Ground state of 4 logarithmic charges on the interval (−2, 3) beside 3 fixed charges

4 classical unit charges move on the interval (−2, 3), with the pair energy −ln|x − x′|. Each also has the energy U(x) = −(3/2) ln|x + 2| − 2 ln|x| − (1/2) ln|x − 3|, from a charge 3/2 fixed at −2, a charge 2 fixed at 0 and a charge 1/2 fixed at 3. Find the lowest energy E₀, and how many charges lie on each side of 0.

Bounds, including the cost of any other n, are rounded outwards (lower ones down, upper ones up). Gaps come from the printed bounds.

With the order fixed, and the number n of charges left of 0, every term is convex, so the energy lies above its tangent plane and a stationary point is that sector's minimum. Following Stieltjes, let y = Π(x − x_i). The force on x_i from the other mobile charges is y″/(2y′), and must equal U′ = −(3/2)/(x + 2) − 2/x − (1/2)/(x − 3). So (x³ − x² − 6x)y″ + (8x² − 11x − 24)y′ vanishes at all 4 zeros of y, and is a multiple of y. The leading power fixes the factor as 44x + λ, with λ still free.

Moving 44xy to the left leaves a tridiagonal eigenvalue problem for λ:
1 ↦ −44x
x ↦ −36x² − 11x − 24
x² ↦ −26x³ − 24x² − 60x
x³ ↦ −14x⁴ − 39x³ − 108x²
x⁴ ↦ −56x⁴ − 168x³
The leading minors of λ minus this matrix, by the three-term recursion, are
λ
λ² + 11λ − 1056
λ³ + 35λ² − 2952λ − 25344
λ⁴ + 74λ³ − 4395λ² − 171360λ + 1976832
λ⁵ + 130λ⁴ − 2603λ³ − 499800λ² − 676224λ + 170311680

The last has 5 real roots. Each gives a y with a different n, as isolating its zeros in interval arithmetic shows, so every sector is covered. Σx and E use the unrounded zeros.
λ | Σx | zeros | n | E, at least
−117.112 | −4.365 | −1.737, −1.342, −0.872, −0.415 | 4 | 1.7057
−65.976 | −0.713 | −1.666, −1.172, −0.602, 2.728 | 3 | −7.5483
−21.719 | 2.449 | −1.563, −0.913, 2.097, 2.827 | 2 | −12.5960
17.804 | 5.272 | −1.38, 1.452, 2.332, 2.869 | 1 | −14.043369
57.003 | 8.072 | 0.945, 1.77, 2.463, 2.894 | 0 | −12.0249
Each sector attains its E, so −14.043369 ≤ E₀ ≤ −14.043368, with n = 1. Any other n costs at least 1.4 more. For n = 1, y ≈ x⁴ − 5.272x³ + 5.056x² + 9.944x − 13.40.

Cluster bounds, for comparison. Averaging over all subsets of m charges, E is 12/(m(m − 1)) times the mean energy of a subset in the weaker field tU, with t = (m − 1)/3. The same equation gives a subset's minimum. The last column is the gap per pair, relative to the unit coupling.
m | t | best positions | minimum | factor | lower bound | gap
2 | 1/3 | −1.355, 2.721 | −2.86421 | 6 | −17.186 | 52%
3 | 2/3 | −1.374, 1.838, 2.827 | −7.61987 | 2 | −15.240 | 20%